Anharmonic zero-point energy of AlF₂⁺

In dimensionless normal coordinates q ∈ ℝ⁴, without rotational and Coriolis terms, model AlF₂⁺ by H = Σωᵢ(pᵢ² + qᵢ²)/2 + V₃ + V₄ + 0.15Σqᵢ⁶, with pᵢ = −i∂ᵢ. In cm⁻¹, ω₁ = 1156 (Al–F stretch), ω₂ = 753 (Al–F stretch), ω₃ = 185 (bend) and ω₄ = 185 (bend), and

V₃ = −110q₁²q₂ − 24q₂³ + 74(q₂q₃² + q₂q₄²),
V₄ = 2.5q₁⁴ + 9.6q₁²q₂² − 14(q₁²q₃² + q₁²q₄²) + q₂⁴ − 9(q₂²q₃² + q₂²q₄²) + 3.8(q₃⁴ + q₄⁴) + 7.5q₃²q₄².

These are the leading terms, rounded, of a fit to B3LYP/def2-TZVPP gradients, and the sextic wall is added by hand. Bound the lowest eigenvalue E. All claims are about this model, not about experiment.

Bounds, including any figure marked "at least", are rounded outwards (lower ones down, upper ones up), and the threshold for t is rounded up. Widths and percentages come from the printed numbers.

The wall is needed. Without it, the potential along q = t(0, −1, 1, 0) is 469t² − 50t³ − 4.2t⁴, negative beyond t = 6.18, so a wave packet moved out there has arbitrarily low energy.

The harmonic ground state has energy 1139.5, plus ¾(2.5 + 1 + 7.6) + ¼(9.6 − 28 − 18 + 7.5) = 1.1 from V₄ and 1.125 from the wall. So E ≤ 1141.725. At second order, V₃'s mean slopes lower this by 17²/1506 = 0.1919, and its three-quantum states by 3.6163 (1.2191 from q₂q₃²). The result, 1137.9168, is no bound.

For polynomials Wᵢ(q), ‖(∂ᵢ + Wᵢ)ψ‖² ≥ 0 says that pᵢ² ≥ ∂ᵢWᵢ − Wᵢ². So E ≥ L if the potential plus Σωᵢ(∂ᵢWᵢ − Wᵢ²)/2 − L is a sum of squares. A semidefinite program finds W and Gram matrices of sizes 10, 6, 6, 2, 6, 2, 2 and 1, which are then made exact and checked. The slack is the distance from L to the best upper bound, 1137.849, relative to the 3.88 by which the harmonic state lies above that.

terms in Wᵢ | coefficients | L | slack | time
linear | 5 | 833.8 | 7840% | 100 ms
linear, and qᵢ², qᵢ³ | 10 | 1005.3 | 3420% | 100 ms
any quadratic (without qᵢ³) | 12 | 1061.9 | 1960% | 100 ms
cubic in qᵢ and one other mode | 28 | 1137.14 | 18% | 100 ms
any cubic | 28 | 1137.14 | 18% | 100 ms

Ritz's method gives E ≤ 1141.44 with up to 2 quanta (15 states), 1137.884 with up to 4 quanta (70 states), 1137.853 with up to 6 quanta (210 states) and 1137.849 with up to 14 quanta (3060 states).

The last certificate's largest terms are

W₁ ≈ 0.9984q₁ − 0.0719q₁q₂ − 0.0062q₁q₃² − 0.0062q₁q₄² + 0.0024q₁q₂²
W₂ ≈ 0.9986q₂ + 0.0604q₃² + 0.0604q₄² − 0.0494 − 0.0349q₁²
W₃ ≈ 1.0006q₃ + 0.1537q₂q₃ − 0.0288q₁²q₃ + 0.0149q₃³ − 0.014q₂²q₃
W₄ ≈ 1.0006q₄ + 0.1537q₂q₄ − 0.0288q₁²q₄ + 0.0149q₄³ − 0.014q₂²q₄

To first order, 74q₂q₃² calls for 2·74/1123 = 0.13 as the coefficient of q₂q₃ in W₃; the optimum has 0.15. The dual program is a relaxation: it minimizes the energy over moments of q that obey just these inequalities. The next table gives the fall in L when one Wᵢ alone is kept linear, and uncertified moments for linear W / cubic W / the best Ritz state.

mode | loss | ⟨q⟩ | ⟨q²⟩ | ⟨q⁴⟩
1 (1156) | 16 | 0 | 0.531 / 0.504 / 0.503 | 10.31 / 0.74 / 0.76
2 (753) | 140 | −0.094 / 0.022 / 0.022 | 1.008 / 0.511 / 0.509 | 16.60 / 0.79 / 0.78
3 (185) | 1.1 | 0 | 0.907 / 0.500 / 0.498 | 16.52 / 0.77 / 0.74
4 (185) | 1.1 | 0 | 0.907 / 0.500 / 0.498 | 16.52 / 0.77 / 0.74

Of the first row's slack, the second row (one-mode terms) removes 56%, and the fourth (those and pairs of modes) 99.77%. For this model of AlF₂⁺, 1137.14 ≤ E ≤ 1137.849, a width of 0.062% of E. The harmonic value 1139.5 is too high by at least 1.6, and the second-order one is too high by at least 0.067. With the wall raised from 0.15, the same methods give [1138.6, 1140.1] (width 1.5) at 0.45 and [1143.2, 1147.2] (width 4.0) at 1.5.

Gaps and ratios use the printed bounds unless stated. Intermediate decimals and uncertified values are each rounded from full precision. The final lower bound is the row 'any cubic', and needs its whole certificate, not just the terms printed.